Where Temple's bound loses for ¹A₁, ³B₂ and ¹B₂ in He₂H₃⁵⁺ (regular pentagon, R = 1.5 bohr)

Two electrons move in the continuum around fixed nuclei: He(1), H(1), He(2), H(2) and H(3) go round a regular pentagon of side R, where R = 1.5. In atomic units Ĥ = h₁ + h₂ + 1/r₁₂, with h = −∇²/2 − 2/r_He(1) − 1/r_H(1) − 2/r_He(2) − 1/r_H(2) − 1/r_H(3). Energies omit the nuclear repulsion, 1/1.5 + 4·2/1.5 + 2·1/2.427 + 2·2/2.427 + 4/2.427 ≈ 10.120. The point group is C2v, with He(1) at (0, 1.21, 0.28), H(1) at (0, 0, 1.16) and H(2) at (0, −0.75, −1.14) and the others placed by symmetry. In each of the sectors ¹A₁ (totally symmetric), ³B₂ (transforming like y) and ¹B₂, the levels are E₀ ≤ E₁ ≤ …, with each multiplet counted once. How is a trial function's residual spread over kinetic energy, and what does weighting it gain?

Bounds are rounded outwards (lower ones and ρ down, upper ones up), and gaps and percentages come from the printed numbers. Gaps, w and w·m are rounded up, and shares of ‖r‖² down.

Certified lower bounds on the levels of h include −4.855 (1a₁), −4.480 (1b₂), −3.548 (2a₁) and −3.132 (3a₁). Their sums bound the levels of Ĥ, as the repulsion is positive. Bazley's projection, 1/r₁₂ ≥ (Q r₁₂ Q)⁻¹ with Q spanned by the pairs of 34 orbitals, restores part of it:

sector | some low configurations without repulsion | Bazley's E₀ ≥ | Bazley's E₁ ≥
¹A₁ | (1a₁)² −9.710, (1b₂)² −8.960, 1a₁ 2a₁ −8.403 | −9.039 | −8.163
³B₂ | 1a₁ 1b₂ −9.335, 1b₂ 2a₁ −8.028, 1b₂ 3a₁ −7.612 | −8.864 | −7.507
¹B₂ | 1a₁ 1b₂ −9.335, 1b₂ 2a₁ −8.028, 1b₂ 3a₁ −7.612 | −8.347 | −7.499

For a normalized ψ of K symmetrized correlated Gaussians, λ = ⟨Ĥ⟩ is an upper bound and r = (Ĥ − λ)ψ is the residual. If λ < ρ ≤ E₁, then (Ĥ − E₀)(Ĥ − ρ) ≥ 0, which gives Temple's E₀ ≥ λ − ‖r‖²/(ρ − λ). Even with half its kinetic energy, h is certified to stay above −7.7. So with T the electrons' kinetic energy and any s > 0, Ĥ + c ≥ (T + s)/2 for c = 15.4 + s/2. Dividing the product by Ĥ + c discounts the residual's short wavelengths, and gives the weighted bound E₀ ≥ λ − μ(ρ + c)/(ρ − λ) for a certified μ ≥ 2⟨r|(T + s)⁻¹|r⟩. Both norms are rounded up far enough to cover the rounding of λ.

Both norms come from m(t) = ⟨r|exp(−tT)|r⟩, in which kinetic energies above about 1/t are damped: ‖r‖² = m(0), and μ must be at least 2∫exp(−st)m(t)dt over t > 0. That integrand is convex, so trapezoids overestimate it, and any μ ≥ Σ w·m will do. The weight w is exp(−st) times the lengths of the intervals beside t, with 2/s for the unbounded one. Each sector's first table has m for several bases, and that sum for the largest, all rounded up. Its second compares some smaller bases' gaps with their error, estimated by the height δ of their λ above the best one.

¹A₁ has ρ = −8.163, s = 2 and c = 16.4:

t | m, K = 16 | m, K = 64 | m, K = 256 | w | w·m
0 | 2.42 | 0.554 | 0.111 | 5.00×10⁻⁶ | 5.55×10⁻⁷
5×10⁻⁶ | not computed | not computed | 0.0127 | 2.00×10⁻⁵ | 2.54×10⁻⁷
2×10⁻⁵ | not computed | not computed | 0.00570 | 9.50×10⁻⁵ | 5.42×10⁻⁷
0.0001 | not computed | 0.0870 | 0.00199 | 0.000480 | 9.56×10⁻⁷
0.0005 | 0.649 | 0.0377 | 0.000654 | 0.00190 | 1.25×10⁻⁶
0.002 | 0.309 | 0.0145 | 0.000232 | 0.00947 | 2.20×10⁻⁶
0.01 | 0.121 | 0.00426 | 7.01×10⁻⁵ | 0.0471 | 3.31×10⁻⁶
0.05 | 0.0294 | 0.00114 | 1.55×10⁻⁵ | 0.172 | 2.67×10⁻⁶
0.2 | 0.00567 | 0.000203 | 2.09×10⁻⁶ | 0.637 | 1.34×10⁻⁶
1 | 0.000387 | 1.07×10⁻⁵ | 9.80×10⁻⁸ | 0.244 | 2.40×10⁻⁸

The sum is at most 1.32×10⁻⁵. With μ = 1.32×10⁻⁵ and λ = −9.018340 the gap is 1.32×10⁻⁵·8.237/0.855340 ≤ 0.000128, against Temple's 0.111/0.855340 ≤ 0.130. So E₀ ∈ [−9.018468, −9.018340].

K | λ | δ | ‖r‖² | μ | Temple gap/δ | weighted gap/δ
2 | −8.851 | 0.167 | 7.60 | 0.285 | 66 | 20
4 | −8.925 | 0.0933 | 5.45 | 0.153 | 77 | 18
8 | −8.989 | 0.0293 | 3.86 | 0.0589 | 159 | 20
32 | −9.0164 | 0.00194 | 1.24 | 0.00486 | 749 | 24
64 | −9.01802 | 0.000320 | 0.554 | 0.000834 | 2025 | 25

³B₂ has ρ = −7.507, s = 2 and c = 16.4:

t | m, K = 16 | m, K = 64 | m, K = 256 | w | w·m
0 | 2.35 | 0.432 | 0.0911 | 5.00×10⁻⁶ | 4.56×10⁻⁷
5×10⁻⁶ | not computed | not computed | 0.00504 | 2.00×10⁻⁵ | 1.01×10⁻⁷
2×10⁻⁵ | not computed | not computed | 0.00207 | 9.50×10⁻⁵ | 1.97×10⁻⁷
0.0001 | not computed | 0.0395 | 0.000681 | 0.000480 | 3.27×10⁻⁷
0.0005 | 0.377 | 0.0162 | 0.000239 | 0.00190 | 4.55×10⁻⁷
0.002 | 0.146 | 0.00601 | 8.90×10⁻⁵ | 0.00947 | 8.43×10⁻⁷
0.01 | 0.0514 | 0.00170 | 2.75×10⁻⁵ | 0.0471 | 1.30×10⁻⁶
0.05 | 0.0120 | 0.000391 | 6.39×10⁻⁶ | 0.172 | 1.10×10⁻⁶
0.2 | 0.00212 | 6.16×10⁻⁵ | 8.04×10⁻⁷ | 0.637 | 5.13×10⁻⁷
1 | 0.000112 | 2.86×10⁻⁶ | 2.48×10⁻⁸ | 0.244 | 6.06×10⁻⁹

The sum is at most 5.30×10⁻⁶. With μ = 5.30×10⁻⁶ and λ = −8.8549979 the gap is 5.30×10⁻⁶·8.893/1.3479979 ≤ 0.0000350, against Temple's 0.0911/1.3479979 ≤ 0.0676. So E₀ ∈ [−8.8550329, −8.8549979].

K | λ | δ | ‖r‖² | μ | Temple gap/δ | weighted gap/δ
2 | −8.735 | 0.120 | 8.50 | 0.228 | 58 | 14
4 | −8.801 | 0.0540 | 5.55 | 0.0983 | 79 | 13
8 | −8.839 | 0.0160 | 3.81 | 0.0299 | 179 | 12
16 | −8.8511 | 0.00390 | 2.35 | 0.00914 | 448 | 16
64 | −8.85487 | 0.000128 | 0.432 | 0.000339 | 2504 | 17

¹B₂ has ρ = −7.499, s = 2 and c = 16.4:

t | m, K = 16 | m, K = 64 | m, K = 256 | w | w·m
0 | 2.53 | 0.572 | 0.135 | 2.00×10⁻⁵ | 2.70×10⁻⁶
2×10⁻⁵ | not computed | not computed | 0.00697 | 0.000100 | 6.97×10⁻⁷
0.0001 | not computed | 0.0989 | 0.00208 | 0.000480 | 9.99×10⁻⁷
0.0005 | 0.773 | 0.0446 | 0.000691 | 0.00190 | 1.32×10⁻⁶
0.002 | 0.344 | 0.0170 | 0.000274 | 0.00947 | 2.60×10⁻⁶
0.01 | 0.135 | 0.00478 | 9.27×10⁻⁵ | 0.0471 | 4.37×10⁻⁶
0.05 | 0.0318 | 0.00114 | 2.13×10⁻⁵ | 0.172 | 3.67×10⁻⁶
0.2 | 0.00579 | 0.000188 | 3.01×10⁻⁶ | 0.637 | 1.92×10⁻⁶
1 | 0.000396 | 9.07×10⁻⁶ | 1.30×10⁻⁷ | 0.244 | 3.18×10⁻⁸

The sum is at most 1.84×10⁻⁵. With μ = 1.84×10⁻⁵ and λ = −8.268511 the gap is 1.84×10⁻⁵·8.901/0.769511 ≤ 0.000213, against Temple's 0.135/0.769511 ≤ 0.176. So E₀ ∈ [−8.268724, −8.268511].

K | λ | δ | ‖r‖² | μ | Temple gap/δ | weighted gap/δ
2 | −8.122 | 0.147 | 6.73 | 0.243 | 73 | 24
4 | −8.196 | 0.0725 | 4.98 | 0.132 | 99 | 23
8 | −8.233 | 0.0355 | 3.38 | 0.0605 | 130 | 21
16 | −8.258 | 0.0105 | 2.53 | 0.0217 | 317 | 24
32 | −8.2664 | 0.00211 | 1.34 | 0.00514 | 828 | 28

At most 2.72 m(t) of ‖r‖² can lie at kinetic energies T < 1/t, so the rest lies higher. That share is shown for the largest basis, using a lower bound on its ‖r‖². The table also gives the factors by which the error and the two norms fall as K grows, and the enclosure's width relative to the ionization energy (the ion's ground energy, from a separate trial function, less this level's upper bound: −4.852 + 9.018 = 4.166 for ¹A₁, −4.852 + 8.854 = 4.002 for ³B₂, −4.852 + 8.268 = 3.416 for ¹B₂).

sector | share of ‖r‖² | K | δ falls by | μ by | ‖r‖² by | width | seconds for the largest basis
¹A₁ | 1 − 2.72·0.00570/0.110 ≥ 85% at T > 50000 | 8 → 64 | 92 | 71 | 7.0 | 0.0031% | 62
³B₂ | 1 − 2.72·0.00504/0.0909 ≥ 84% at T > 200000 | 8 → 64 | 125 | 88 | 8.8 | 0.00087% | 59
¹B₂ | 1 − 2.72·0.00697/0.134 ≥ 85% at T > 50000 | 8 → 32 | 17 | 12 | 2.5 | 0.0062% | 62